Consistent marginals for the spin-(½, 3/2) Heisenberg sawtooth chain with a field along z

Each cell n ∈ ℤ has spins aₙ and bₙ of lengths ½ and 3/2 (ħ = 1), and

H = Σₙ [aₙ·bₙ + bₙ·aₙ₊₁ + 0.25 aₙ·aₙ₊₁ − 0.75 (aᶻₙ + bᶻₙ)].

Bound the ground-state energy per cell, e, by requiring a cluster's density matrix to look translation invariant.

Gaps and percentages come from the printed, rounded numbers, unless stated otherwise.

On the consecutive sites b₁, a₂, b₂, a₃, b₃ (written b₁…b₃), sharing each term equally among its copies gives

K = (1/2) (a₂·b₂ + a₃·b₃ + b₁·a₂ + b₂·a₃) + (1/4) a₂·a₃ − (3/8) (aᶻ₂ + aᶻ₃) − (1/4) (bᶻ₁ + bᶻ₂ + bᶻ₃),

whose translates add up to H. The lowest sectors of K begin at −2.280 for total Sᶻ = 3/2 (38 states), −2.504 for 5/2 (25) and −2.7273 for 7/2 (13). So e ≥ −2.7273 (bounds are verified and rounded outwards). Averaged over translations, the true state has the same reduced density matrix (marginal) on b₁a₂b₂ and b₂a₃b₃, and minimizing ⟨K⟩ under that condition raises the bound to −2.6715. To see what matters, each row below requires one more operator to have the same mean on all its copies in the cluster. Each was picked for its gain and simplicity, from up to 13 tried at that step.

operator | copies' means in the previous optimal density matrix | e ≥ | part of the full gain so far | lost if only this row is dropped (from unrounded values)
bᶻₙ | 1.404, 1.352, 1.404 | −2.7225 | 9% | 95%
aₙ·bₙ | −0.89, −1.08 | −2.6727 | 98% | 2%
bₙ·aₙ₊₁ | −0.997, −0.983 | −2.6716 | 99.8% | 2%

The multipliers of these conditions add terms that cancel between translates. Rounded, they give the certificate

K′ = 0.65 a₂·b₂ + 0.35 a₃·b₃ + 0.35 b₁·a₂ + 0.65 b₂·a₃ + 0.25 a₂·a₃ − 0.375 aᶻ₂ − 0.375 aᶻ₃ + 0.05 bᶻ₁ − 0.85 bᶻ₂ + 0.05 bᶻ₃.

The lowest sectors of K′ begin at −2.646 for total Sᶻ = 3/2, −2.665 for 5/2 and −2.67373 for 7/2. So e ≥ −2.6738. The last row's −2.6716 uses the multipliers before rounding, and the full −2.6715 uses all the conditions, in separate certificates.

On a₁…b₃, equal shares give −2.7676, and equal marginals on a₁…b₂ and a₂…b₃ give −2.6709.

operator | copies' means in the previous optimal density matrix | e ≥ | part of the full gain so far | lost if only this row is dropped (from unrounded values)
bᶻₙ | 1.10, 1.35, 1.45 | −2.7003 | 70% | 27%
aₙ·bₙ | −1.15, −0.93, −0.94 | −2.6746 | 96% | 15%
aᶻₙ | −0.312, −0.360, −0.330 | −2.6716 | 99% | 3%

Rounded, the multipliers of these conditions give

K″ = 0.1 a₁·b₁ + 0.65 a₂·b₂ + 0.25 a₃·b₃ + 0.5 b₁·a₂ + 0.5 b₂·a₃ + 0.125 a₁·a₂ + 0.125 a₂·a₃ − 0.1 aᶻ₁ − 0.35 aᶻ₂ − 0.3 aᶻ₃ − 0.15 bᶻ₁ − 0.65 bᶻ₂ + 0.05 bᶻ₃.

The lowest sectors of K″ begin at −2.668 for total Sᶻ = 2, −2.67241 for 3 and −2.652 for 4. So e ≥ −2.6725. The last row's −2.6716 uses the multipliers before rounding, and the full −2.6709 uses all the conditions, in separate certificates.

Matrix-product states of bond dimension χ give e ≤ −2.6672 (χ = 2), −2.66865 (χ = 4) and −2.66868 (χ = 8 to 32). The best product state found has −2.18750, so the correlation energy is about 0.48118. The table's three lower bounds impose no condition, equal means for the terms of H, and equal marginals. The gap from the third to −2.66868 is given relative to the correlation energy.

best cluster tried of each length | states | no condition | terms of H | marginals | gap | time
a₁b₁a₂ | 16 | −2.984 | −2.984 | −2.984 | 66% | 0.4 s
a₁…b₂ | 64 | −2.826 | −2.688 | −2.688 | 4.0% | 0.08 s
b₁…b₃ | 256 | −2.7273 | −2.6716 | −2.6715 | 0.59% | 0.3 s
a₁…b₃ | 512 | −2.7676 | −2.6711 | −2.6709 | 0.46% | 0.7 s
a₁…a₄ | 1024 | −2.772 | −2.6700 | −2.66900 | 0.067% | 5 s

Hence −2.66900 ≤ e ≤ −2.66868. The lower bound comes from the marginals on a₁…a₄, by a separate certificate that is not printed. On a₁…a₄, operators outside H close 76% of the gap left at −2.6700.

uncertified mean | optimum on 5 spins | on 7 | trial state
aₙ·bₙ | −0.986 | −0.984 | −0.983
bₙ·aₙ₊₁ | −0.986 | −0.984 | −0.983
aₙ·aₙ₊₁ | 0.196 | 0.193 | 0.191
aᶻₙ | −0.348 | −0.351 | −0.351
bᶻₙ | 1.346 | 1.351 | 1.351

The optimum has entropy 0.63 bits on b₁…b₃ but 0.79 on b₁a₂b₂, a drop that no translation-invariant state can have. On a₁…a₄ the drop is 0.15 bits.

With coefficient g on O = aᶻₙ + bᶻₙ, equal marginals within a₁…b₃ and freshly optimized trial states with χ ≤ 16 give:

g | e ≥ | e ≤ | product state | gap | ⟨O⟩ at the optimum | in the trial state
−0.375 | −2.2959 | −2.2936 | −1.8125 | 0.48% | 1.000 | 1.000
−0.75 | −2.6709 | −2.66868 | −2.18750 | 0.46% | 1.000 | 1.000
−1.125 | −3.0459 | −3.0436 | −2.5625 | 0.48% | 1.000 | 1.000
−1.5 | −3.4209 | −3.4186 | −2.9375 | 0.48% | 1.000 | 1.000
−2.25 | −4.1709 | −4.1686 | −3.7031 | 0.49% | 1.000 | 1.000